Keeping one direction of a positive remainder for a Hulthén potential with exponential terms

(a) A particle in three dimensions has H = −∇² + V with V = −6/(e^r − 1) + 4e^(−r) (ħ²/2m = 1). E₀ is its lowest energy. Compare V with a solvable potential, then improve that bound by the Cauchy–Schwarz inequality.
(b) As in (a), with V = −10/(e^r − 1) + 4e^(−r).
(c) As in (a), with V = −16/(e^r − 1) + 4e^(−r).

Bounds are rounded outwards (lower ones down, upper ones up). Percentages come from the rounded numbers as printed.

(a) The ground state has no node, so work among s states. On u = rψ, with u(0) = 0, H acts as −u″ + Vu. Put z = 1 − e^(−r) ∈ (0, 1), so that z′ = 1 − z and V = −6/z + 10 − 4z.

With the Hulthén potential V₀ = −6/z, H₀ has levels eₙ = −(6 + (n + 1)²)²/(2n + 2)² while (n + 1)² < 6, and a continuum from −6. It has φ = z e^(−5r/2) at energy e₀ = −49/4 and a gap Δ = 6 above it. The remainder P = V − V₀ − 6 is nonnegative,
  V − V₀ − 6 = 4 − 4z = 4(1 − z) ≥ 0
and dropping it gives E₀ ≥ −49/4 + 6 = −25/4.

Keep instead P ≥ |Pφ⟩⟨Pφ|/⟨P⟩ and H₀ ≥ e₀ + Δ(1 − |φ⟩⟨φ|). Their sum exceeds e₀ by at least the lower eigenvalue δ of a 2 × 2 matrix on the span of φ and Pφ, with trace Δ + ⟨P²⟩/⟨P⟩ and determinant Δ⟨P⟩. Averaging over the normalized φ², ⟨zⁿ⁺¹⟩/⟨zⁿ⟩ = (n + 3)/(n + 8), so ⟨z⟩ = 3/8 and ⟨z²⟩ = 1/6. Then
  ⟨P⟩ = ⟨4 − 4z⟩ = 4 − 3/2 = 5/2
  ⟨P²⟩ = ⟨16 − 32z + 16z²⟩ = 16 − 12 + 8/3 = 20/3
  trace = 6 + (20/3)/(5/2) = 26/3 and determinant = 15
so E₀ ≥ −25/4 + δ = −25/4 + 13/3 − √((13/3)² − 15) = −23/12 − √34/3 > −3.861. From above, φ itself gives E₀ ≤ −25/4 + 5/2 = −15/4 = −3.75.

Take u = (1 − z/2)φ with φ = z e^(−2r), so that u′/φ = 1/z − 4 + 2z. Averaging over the normalized φ², ⟨zⁿ⁺¹⟩/⟨zⁿ⟩ = (n + 3)/(n + 7), so ⟨1/z²⟩ = 15, ⟨1/z⟩ = 3, ⟨z⟩ = 3/7, ⟨z²⟩ = 3/14 and ⟨z³⟩ = 5/42. Then
  norm = ⟨1 − z + z²/4⟩ = 1 − 3/7 + 3/56 = 5/8
  kinetic = ⟨1/z² − 8/z + 20 − 16z + 4z²⟩ = 15 − 24 + 20 − 48/7 + 6/7 = 5
  potential = ⟨−6/z + 16 − 31z/2 + 13z²/2 − z³⟩ = −18 + 16 − 93/14 + 39/28 − 5/42 = −619/84
and E₀ ≤ (5 − 619/84)/(5/8) = −398/105 < −3.790.

So −3.861 ≤ E₀ ≤ −3.790, a gap of 1.9% of the binding energy. Numerically (uncertified) E₀ ≈ −3.7973. On the same scale the lower bounds −6.250 and −3.861 miss it by 65% and 1.7%, and the upper bounds −3.750 and −3.790 by 1.2% and 0.19%. The projection recovers 97% of what dropping P lost.

(b) Put z = 1 − e^(−r) ∈ (0, 1), so that z′ = 1 − z and V = −10/z + 14 − 4z.

With the Hulthén potential V₀ = −10/z, H₀ has levels eₙ = −(10 + (n + 1)²)²/(2n + 2)² while (n + 1)² < 10, and a continuum from −10. It has φ = z e^(−9r/2) at energy e₀ = −121/4 and a gap Δ = 18 above it. The remainder P = V − V₀ − 10 is nonnegative,
  V − V₀ − 10 = 4 − 4z = 4(1 − z) ≥ 0
and dropping it gives E₀ ≥ −121/4 + 10 = −81/4.

Averaging over the normalized φ², ⟨zⁿ⁺¹⟩/⟨zⁿ⟩ = (n + 3)/(n + 12), so ⟨z⟩ = 1/4 and ⟨z²⟩ = 1/13. Then
  ⟨P⟩ = ⟨4 − 4z⟩ = 4 − 1 = 3
  ⟨P²⟩ = ⟨16 − 32z + 16z²⟩ = 16 − 8 + 16/13 = 120/13
  trace = 18 + (120/13)/3 = 274/13 and determinant = 54
so E₀ ≥ −81/4 + δ = −81/4 + 137/13 − √((137/13)² − 54) > −17.26530. From above, φ itself gives E₀ ≤ −81/4 + 3 = −69/4 = −17.25.

Take u = (1 − z/2)φ with φ = z e^(−4r), so that u′/φ = 1/z − 6 + 3z. Averaging over the normalized φ², ⟨zⁿ⁺¹⟩/⟨zⁿ⟩ = (n + 3)/(n + 11), so ⟨1/z²⟩ = 45, ⟨1/z⟩ = 5, ⟨z⟩ = 3/11, ⟨z²⟩ = 1/11 and ⟨z³⟩ = 5/143. Then
  norm = ⟨1 − z + z²/4⟩ = 1 − 3/11 + 1/44 = 3/4
  kinetic = ⟨1/z² − 12/z + 42 − 36z + 9z²⟩ = 45 − 60 + 42 − 108/11 + 9/11 = 18
  potential = ⟨−10/z + 24 − 41z/2 + 15z²/2 − z³⟩ = −50 + 24 − 123/22 + 15/22 − 5/143 = −4425/143
and E₀ ≤ (18 − 4425/143)/(3/4) = −2468/143 < −17.25874.

So −17.26530 ≤ E₀ ≤ −17.25874, a gap of 0.038% of the binding energy. Numerically (uncertified) E₀ ≈ −17.258867. On the same scale the lower bounds −20.25000 and −17.26530 miss it by 17% and 0.037%, and the upper bounds −17.25000 and −17.25874 by 0.051% and 0.00074%. The projection recovers 99.8% of what dropping P lost.

(c) Put z = 1 − e^(−r) ∈ (0, 1), so that z′ = 1 − z and V = −16/z + 20 − 4z.

With the Hulthén potential V₀ = −16/z, H₀ has levels eₙ = −(16 + (n + 1)²)²/(2n + 2)² while (n + 1)² < 16, and a continuum from −16. It has φ = z e^(−15r/2) at energy e₀ = −289/4 and a gap Δ = 189/4 above it. The remainder P = V − V₀ − 16 is nonnegative,
  V − V₀ − 16 = 4 − 4z = 4(1 − z) ≥ 0
and dropping it gives E₀ ≥ −289/4 + 16 = −225/4.

Averaging over the normalized φ², ⟨zⁿ⁺¹⟩/⟨zⁿ⟩ = (n + 3)/(n + 18), so ⟨z⟩ = 1/6 and ⟨z²⟩ = 2/57. Then
  ⟨P⟩ = ⟨4 − 4z⟩ = 4 − 2/3 = 10/3
  ⟨P²⟩ = ⟨16 − 32z + 16z²⟩ = 16 − 16/3 + 32/57 = 640/57
  trace = 189/4 + (640/57)/(10/3) = 3847/76 and determinant = 315/2
so E₀ ≥ −225/4 + δ = −225/4 + 3847/152 − √((3847/152)² − 315/2) > −52.91933. From above, φ itself gives E₀ ≤ −225/4 + 10/3 = −635/12 < −52.91666.

Take u = (1 − z/2)φ with φ = z e^(−7r), so that u′/φ = 1/z − 9 + 9z/2. Averaging over the normalized φ², ⟨zⁿ⁺¹⟩/⟨zⁿ⟩ = (n + 3)/(n + 17), so ⟨1/z²⟩ = 120, ⟨1/z⟩ = 8, ⟨z⟩ = 3/17, ⟨z²⟩ = 2/51 and ⟨z³⟩ = 10/969. Then
  norm = ⟨1 − z + z²/4⟩ = 1 − 3/17 + 1/102 = 5/6
  kinetic = ⟨1/z² − 18/z + 90 − 81z + 81z²/4⟩ = 120 − 144 + 90 − 243/17 + 27/34 = 105/2
  potential = ⟨−16/z + 36 − 28z + 9z² − z³⟩ = −128 + 36 − 84/17 + 6/17 − 10/969 = −93604/969
and E₀ ≤ (105/2 − 93604/969)/(5/6) = −85463/1615 < −52.91826.

So −52.91933 ≤ E₀ ≤ −52.91826, a gap of 0.0020% of the binding energy. Numerically (uncertified) E₀ ≈ −52.918419. On the same scale the lower bounds −56.25000 and −52.91933 miss it by 6.3% and 0.0017%, and the upper bounds −52.91666 and −52.91826 by 0.0033% and 0.00030%. The projection recovers 99.97% of what dropping P lost.